A lower bound worked in full for triplet nitrocarbene (CHNO₂), (4e, 4o)

The model geometry, chosen for the triplet, is planar Cs, with these bond lengths in Å: C–N 1.40; N–O1 1.22; N–O2 1.21; C–H 1.09. Angles: O1–N–C 115°, O2–N–C 118°, H–C–N 124°. Dihedral: O1–N–C–H 0°. H is the Coulomb Hamiltonian of 4 electrons in the 4 natural orbitals of a ³A″ CASSCF/cc-pVDZ solution, with 13 inner orbitals (12 a′, 1 a″) kept full.

Orbitals (Cs labels; main atomic weights):
1 (a″): nonbonding π; O2 2p 50%, O1 2p 49%
2 (a″): C 2pπ
3 (a′): on C; C 2p 72%, C 2s 22%
4 (a″): π*(C–N, N–O); N 2p 40%, O2 2p 26%, O1 2p 25%

With E_pq = Σ_σ a†_pσ a_qσ, and leaving out the constant energy of the nuclei and inner orbitals, H = Σ h_pq E_pq + ½ Σ (pq|rs)(E_pq E_rs − δ_qr E_ps). The integrals below, rounded to whole millihartrees (mEh), define this finite model, whose lower bounds say nothing about the continuum. Those not related to them by permutation symmetry are zero.
h₁₁ = −1430, h₂₂ = −1407, h₃₃ = −1477, h₄₄ = −1147, h₁₂ = −1, h₁₄ = −2, h₂₄ = −30
(11|11) = 510, (22|22) = 527, (33|33) = 628, (44|44) = 495, (11|22) = 252, (11|33) = 227, (11|44) = 473, (22|33) = 500, (22|44) = 302, (33|44) = 277
(12|12) = 25, (13|13) = 1, (14|14) = 171, (23|23) = 45, (24|24) = 40, (34|34) = 6
(11|12) = −2, (11|14) = 3, (11|24) = 73, (12|14) = 64, (12|22) = 2, (12|24) = −2, (12|33) = 2, (12|44) = −1, (14|22) = −3, (14|33) = 1, (14|44) = 3, (22|24) = −68, (23|34) = −14, (24|33) = −71, (24|44) = 53

Enclose its lowest triplet energy E by a trial state and a certificate short enough to check.

Energy bounds are rounded outwards (lower ones down, upper ones up), and floors on eigenvalues and the certificate's constant are rounded down. Gaps come from the printed energies.

The determinant Φ with occupations |2110⟩ and parallel open spins has E₀ = 2h₁₁ + h₂₂ + h₃₃ + (11|11) + 2(11|22) + 2(11|33) + (22|33) − (12|12) − (13|13) − (23|23) = −3847. These orthogonal functions have its spin:
E₄₁²Φ/2, with coupling to Φ (14|14) = 171, lies −2h₁₁ + 2h₄₄ − (11|11) + (44|44) − 2(11|22) − 2(11|33) + 2(22|44) + 2(33|44) + (12|12) + (13|13) − (24|24) − (34|34) = 731 above it
E₂₁E₄₁Φ, with coupling to Φ (12|14) = 64, lies −2h₁₁ + h₂₂ + h₄₄ − (11|11) + (22|22) − 2(11|22) − 2(11|33) + (22|33) + 2(22|44) + (33|44) + (12|12) + (13|13) − (24|24) − (34|34) = 726 above it
On Φ and these, H − E₀ has the lower triangle [0; 171, 731; 64, −116, 726]. The coefficients 1, −0.24, −0.12 give E ≤ −3847 − 51.5616/1.072 ≤ −3895.09. Full CI, which is numerically exact, gives E ≤ −3895.516, so the correlation energy E₀ − E is 48.516 mEh.

On 4 electrons, H is a sum over pairs of K = (h + h′)/3 + v, where h and h′ act on the pair's two electrons and v is their repulsion. A triplet has on average 2 singlet and 4 triplet pairs. Each costs at least K's lowest eigenvalue for its spin (the D condition). The normalized pair 11 has 2×(−1430)/3 + 510 = −443.3, and 12 has (−1430 − 1407)/3 + 252 ± 25. Here are K's blocks, as rounded lower triangles, each with a floor on its eigenvalues that was proved by exact elimination.
Singlet 11, 12, 14, 22, 24, 33, 44: [−443.3; −3.3, −668.7; 3.3, 127.0, −215.0; 25.0, 2.4, −2.8, −411.0; 90.5, −5.7, −1.3, −110.3, −509.3; 1.0, 0, 0, 45.0, −19.8, −356.7; 171.0, 0, 3.3, 40.0, 60.8, 6.0, −269.7] ≥ −702.0
Singlet 13, 23, 34: [−741.0; 1.7, −416.3; 0.3, −95.0, −591.7] ≥ −741.1
Triplet 12, 14, 24: [−718.7; −1.0, −557.0; 1.7, −1.3, −589.3] ≥ −718.8
Triplet 13, 23, 34: [−743.0; 1.7, −506.3; −0.3, 67.0, −603.7] ≥ −743.1
So E ≥ −2×741.1 − 4×743.1 = −4454.6, a gap of 1152% of the correlation energy.

Holes give the Q condition. The full shell has the Fock elements F₁₁ = −1430 + 510 + 2×252 − 25 + 2×227 − 1 + 2×473 − 171 = 787, F₂₂ = −1407 + 527 + 2×252 − 25 + 2×500 − 45 + 2×302 − 40 = 1118, F₃₃ = −1477 + 628 + 2×227 − 1 + 2×500 − 45 + 2×277 − 6 = 1107, F₄₄ = −1147 + 495 + 2×473 − 171 + 2×302 − 40 + 2×277 − 6 = 1235, F₁₂ = 1, F₁₄ = 2 and F₂₄ = −91, and the energy tr(h + F) = −1214. Its 4 holes have −F for h and the same repulsion, and form 2 singlet and 4 triplet pairs.
Singlet 11, 12, 14, 22, 24, 33, 44: [−14.7; −3.3, −358.0; 3.3, 167.3, −30.0; 25.0, 2.4, −2.8, −218.3; 90.5, −5.7, −1.3, −53.3, −442.3; 1.0, 0, 0, 45.0, −19.8, −110.0; 171.0, 0, 3.3, 40.0, 117.9, 6.0, −328.3] ≥ −531.0
Singlet 13, 23, 34: [−403.3; 1.7, −196.7; 0.3, −54.7, −497.7] ≥ −507.4
Triplet 12, 14, 24: [−408.0; 39.3, −372.0; 1.7, −1.3, −522.3] ≥ −522.4
Triplet 13, 23, 34: [−405.3; 1.7, −286.7; −0.3, 26.7, −509.7] ≥ −512.9
So E ≥ −1214 − 2×531.0 − 4×522.4 = −4365.6, a gap of 969%.

Subtracting squares first does better. Let γ_pq = ⟨E_pq⟩ and Γ_pq,rs = Σ_στ ⟨a†_pσ a†_qτ a_sτ a_rσ⟩ = Γ_qp,sr = Γ_rs,pq in a real state, so that ⟨H⟩ = Σ h_pq γ_pq + ½ Σ (pr|qs) Γ_pq,rs. ‖B‖² is ⟨B†B⟩ summed over any spin components, and P†_pq = a†_p↑a†_q↓ + a†_q↑a†_p↓ (one term if p = q).
s₁ = ‖−0.5E₁₁ − 0.5E₄₄ − 0.24E₂₄ + 1‖² = 1 − 0.75γ₁₁ − 0.6924γ₄₄ − 0.48γ₂₄ + 0.25Γ₁₁,₁₁ + 0.5Γ₁₄,₁₄ + 0.0576Γ₂₄,₄₂ + 0.25Γ₄₄,₄₄ + 0.24Γ₁₂,₁₄ + 0.24Γ₂₄,₄₄
s₂ = ‖P†₁₄ + 0.54P†₁₂ − 0.06P†₁₁ − 0.03P†₂₄‖² = 2.5886 − 1.2952γ₁₁ − 0.2925γ₂₂ − 1.0009γ₄₄ + 0.1248γ₁₂ + 0.1524γ₁₄ − 1.08γ₂₄ + 0.0018Γ₁₁,₁₁ + 0.2916Γ₁₂,₁₂ + 0.2916Γ₁₂,₂₁ + Γ₁₄,₁₄ + Γ₁₄,₄₁ + 0.0009Γ₂₄,₂₄ + 0.0009Γ₂₄,₄₂ − 0.0648Γ₁₁,₁₂ − 0.12Γ₁₁,₁₄ + 0.0036Γ₁₁,₂₄ + 1.08Γ₁₂,₁₄ − 0.0324Γ₁₂,₂₄ + 1.08Γ₁₂,₄₁ − 0.0324Γ₁₂,₄₂ − 0.06Γ₁₄,₂₄ − 0.06Γ₁₄,₄₂
s₃ = ‖P†₁₁ + 0.25P†₄₄ + 0.14P†₂₄ + 0.03P†₁₄‖² = 1.1035 − 1.0009γ₁₁ − 0.0196γ₂₂ − 0.083γ₄₄ − 0.0084γ₁₂ − 0.075γ₁₄ − 0.07γ₂₄ + 0.5Γ₁₁,₁₁ + 0.0009Γ₁₄,₁₄ + 0.0009Γ₁₄,₄₁ + 0.0196Γ₂₄,₂₄ + 0.0196Γ₂₄,₄₂ + 0.03125Γ₄₄,₄₄ + 0.06Γ₁₁,₁₄ + 0.28Γ₁₁,₂₄ + 0.25Γ₁₁,₄₄ + 0.0084Γ₁₄,₂₄ + 0.0084Γ₁₄,₄₂ + 0.015Γ₁₄,₄₄ + 0.07Γ₂₄,₄₄
s₄ = ‖E₃₃ − 0.61E₄₄ − 0.51E₁₁ − 0.43E₂₄‖² = 0.2601γ₁₁ + γ₃₃ + 0.557γ₄₄ + 0.2601Γ₁₁,₁₁ − 1.02Γ₁₃,₁₃ + 0.6222Γ₁₄,₁₄ + 0.1849Γ₂₄,₄₂ + Γ₃₃,₃₃ − 1.22Γ₃₄,₃₄ + 0.3721Γ₄₄,₄₄ + 0.4386Γ₁₂,₁₄ − 0.86Γ₂₃,₄₃ + 0.5246Γ₂₄,₄₄
s₅ = ‖P†₁₃ − 0.06P†₂₃‖² = 2.0072 − γ₁₁ − 0.0036γ₂₂ − 1.0036γ₃₃ + 0.12γ₁₂ + Γ₁₃,₁₃ + Γ₁₃,₃₁ + 0.0036Γ₂₃,₂₃ + 0.0036Γ₂₃,₃₂ − 0.12Γ₁₃,₂₃ − 0.12Γ₁₃,₃₂
s₆ = ‖P†₁₁ + 0.81P†₂₂ + 0.25P†₄₄‖² = 1.7186 − γ₁₁ − 0.6561γ₂₂ − 0.0625γ₄₄ + 0.5Γ₁₁,₁₁ + 0.32805Γ₂₂,₂₂ + 0.03125Γ₄₄,₄₄ + 0.81Γ₁₁,₂₂ + 0.25Γ₁₁,₄₄ + 0.2025Γ₂₂,₄₄
s₇ = ‖P†₂₃ + 0.06P†₁₃‖² = 2.0072 − 0.0036γ₁₁ − γ₂₂ − 1.0036γ₃₃ − 0.12γ₁₂ + 0.0036Γ₁₃,₁₃ + 0.0036Γ₁₃,₃₁ + Γ₂₃,₂₃ + Γ₂₃,₃₂ + 0.12Γ₁₃,₂₃ + 0.12Γ₁₃,₃₂
s₈ = ‖E₁₄ + 0.25E₄₁ + 0.14E₂₁‖² = 0.0821γ₁₁ + γ₄₄ + 0.0196Γ₁₂,₂₁ + 1.0625Γ₁₄,₄₁ + 0.28Γ₁₁,₂₄ + 0.5Γ₁₁,₄₄ + 0.07Γ₁₂,₄₁
s₉ = ‖E₃₃ − 0.99E₂₂ + 0.85E₁₄‖² = 0.9801γ₂₂ + γ₃₃ + 0.7225γ₄₄ + 0.7225Γ₁₄,₄₁ + 0.9801Γ₂₂,₂₂ − 1.98Γ₂₃,₂₃ + Γ₃₃,₃₃ − 1.683Γ₁₂,₄₂ + 1.7Γ₁₃,₄₃

In ⟨H⟩ − 217s₁ − 118s₂ − 304s₃ − 58s₄ − 11.7s₅ − 19.4s₆ − 37.7s₇ − 84.9s₈ − s₉, these coefficients change:
constant: −217 − 2.5886×118 − 1.1035×304 − 2.0072×11.7 − 1.7186×19.4 − 2.0072×37.7 ≥ −990.42
γ₁₁: −1430 + 0.75×217 + 1.2952×118 + 1.0009×304 − 0.2601×58 + 11.7 + 19.4 + 0.0036×37.7 − 0.0821×84.9 ≈ −800.96
γ₂₂: −1407 + 0.2925×118 + 0.0196×304 + 0.0036×11.7 + 0.6561×19.4 + 37.7 − 0.9801×1 ≈ −1317.04
γ₃₃: −1477 − 58 + 1.0036×11.7 + 1.0036×37.7 − 1 ≈ −1486.42
γ₄₄: −1147 + 0.6924×217 + 1.0009×118 + 0.083×304 − 0.557×58 + 0.0625×19.4 − 84.9 − 0.7225×1 ≈ −970.13
γ₁₂: −2 − 0.1248×118 + 0.0084×304 − 0.12×11.7 + 0.12×37.7 ≈ −11.05
γ₁₄: −4 − 0.1524×118 + 0.075×304 ≈ 0.82
γ₂₄: −60 + 0.48×217 + 1.08×118 + 0.07×304 = 192.88
Γ₁₁,₁₁: 255 − 0.25×217 − 0.0018×118 − 0.5×304 − 0.2601×58 − 0.5×19.4 ≈ 23.75
Γ₁₂,₁₂: 252 − 0.2916×118 ≈ 217.59
Γ₁₂,₂₁: 25 − 0.2916×118 − 0.0196×84.9 ≈ −11.07
Γ₁₃,₁₃: 227 + 1.02×58 − 11.7 − 0.0036×37.7 ≈ 274.32
Γ₁₃,₃₁: 1 − 11.7 − 0.0036×37.7 ≈ −10.84
Γ₁₄,₁₄: 473 − 0.5×217 − 118 − 0.0009×304 − 0.6222×58 ≈ 210.14
Γ₁₄,₄₁: 171 − 118 − 0.0009×304 − 1.0625×84.9 − 0.7225×1 ≈ −38.2
Γ₂₂,₂₂: 263.5 − 0.32805×19.4 − 0.9801×1 ≈ 256.16
Γ₂₃,₂₃: 500 − 0.0036×11.7 − 37.7 + 1.98×1 ≈ 464.24
Γ₂₃,₃₂: 45 − 0.0036×11.7 − 37.7 ≈ 7.26
Γ₂₄,₂₄: 302 − 0.0009×118 − 0.0196×304 ≈ 295.94
Γ₂₄,₄₂: 40 − 0.0576×217 − 0.0009×118 − 0.0196×304 − 0.1849×58 ≈ 10.71
Γ₃₃,₃₃: 314 − 58 − 1 = 255
Γ₃₄,₃₄: 277 + 1.22×58 = 347.76
Γ₄₄,₄₄: 247.5 − 0.25×217 − 0.03125×304 − 0.3721×58 − 0.03125×19.4 ≈ 161.56
Γ₁₁,₁₂: −4 + 0.0648×118 ≈ 3.65
Γ₁₁,₁₄: 6 + 0.12×118 − 0.06×304 = 1.92
Γ₁₁,₂₂: 25 − 0.81×19.4 ≈ 9.29
Γ₁₁,₂₄: 128 − 0.0036×118 − 0.28×304 − 0.28×84.9 ≈ 18.68
Γ₁₁,₄₄: 171 − 0.25×304 − 0.25×19.4 − 0.5×84.9 = 47.7
Γ₁₂,₁₄: 146 − 0.24×217 − 1.08×118 − 0.4386×58 ≈ −58.96
Γ₁₂,₂₄: −4 + 0.0324×118 ≈ −0.18
Γ₁₂,₄₁: 128 − 1.08×118 − 0.07×84.9 ≈ −5.38
Γ₁₂,₄₂: −6 + 0.0324×118 + 1.683×1 ≈ −0.49
Γ₁₃,₂₃: 4 + 0.12×11.7 − 0.12×37.7 = 0.88
Γ₁₃,₃₂: 0.12×11.7 − 0.12×37.7 = −3.12
Γ₁₃,₄₃: 2 − 1.7×1 = 0.3
Γ₁₄,₂₄: −2 + 0.06×118 − 0.0084×304 ≈ 2.53
Γ₁₄,₄₂: 0.06×118 − 0.0084×304 ≈ 4.53
Γ₁₄,₄₄: 6 − 0.015×304 = 1.44
Γ₂₂,₄₄: 40 − 0.2025×19.4 ≈ 36.07
Γ₂₃,₄₃: −142 + 0.86×58 = −92.12
Γ₂₄,₄₄: 106 − 0.24×217 − 0.07×304 − 0.5246×58 ≈ 2.21
Sharing each, unrounded, among its equal moments gives new integrals, and a new K.
Singlet 11, 12, 14, 22, 24, 33, 44: [−486.47; −0.03, −499.48; 1.55, −0.02, −418.43; 9.29, 0.22, −2.83, −365.71; 13.21, −0.20, 1.68, −50.70, −455.74; 1.00, 0, 0, 45.00, −19.80, −480.95; 47.70, 0, 1.21, 36.07, 47.03, 6.00, −323.63] ≥ −499.53
Singlet 13, 23, 34: [−498.97; −2.96, −462.99; 0.29, −27.91, −465.09] ≥ −499.52
Triplet 12, 14, 24: [−477.34; 5.36, −342.02; 0.02, −2.84, −477.16] ≥ −477.60
Triplet 13, 23, 34: [−477.30; 0.16, −477.51; −0.29, −0.09, −477.09] ≥ −477.61
So E ≥ −990.42 − 2×499.53 − 4×477.61 = −3899.92, a gap of 9.1%, and with the short trial state −3899.92 ≤ E ≤ −3895.09.

What each square buys, with the weights optimized afresh each time:
square | E ≥ with those up to it | E ≥ with all but it
s₁ | −4156 | −3928.5
s₂ | −4055.3 | −3962.2
s₃ | −3986.2 | −3990.5
s₄ | −3924.6 | −3977.6
s₅ | −3917.9 | −3915.3
s₆ | −3910.1 | −3906.0
s₇ | −3906.3 | −3908.0
s₈ | −3900.8 | −3905.8
s₉ | −3899.5 | −3900.8

A semidefinite program over all squares of aa, a†a† and a†a (DQG) certifies −3897.191 (a gap of 3.5%, in 0.06 s). Adding T1 and T2′, the sums of two squares of cubic operators whose three-electron terms cancel, gives −3895.517 (exact but for rounding).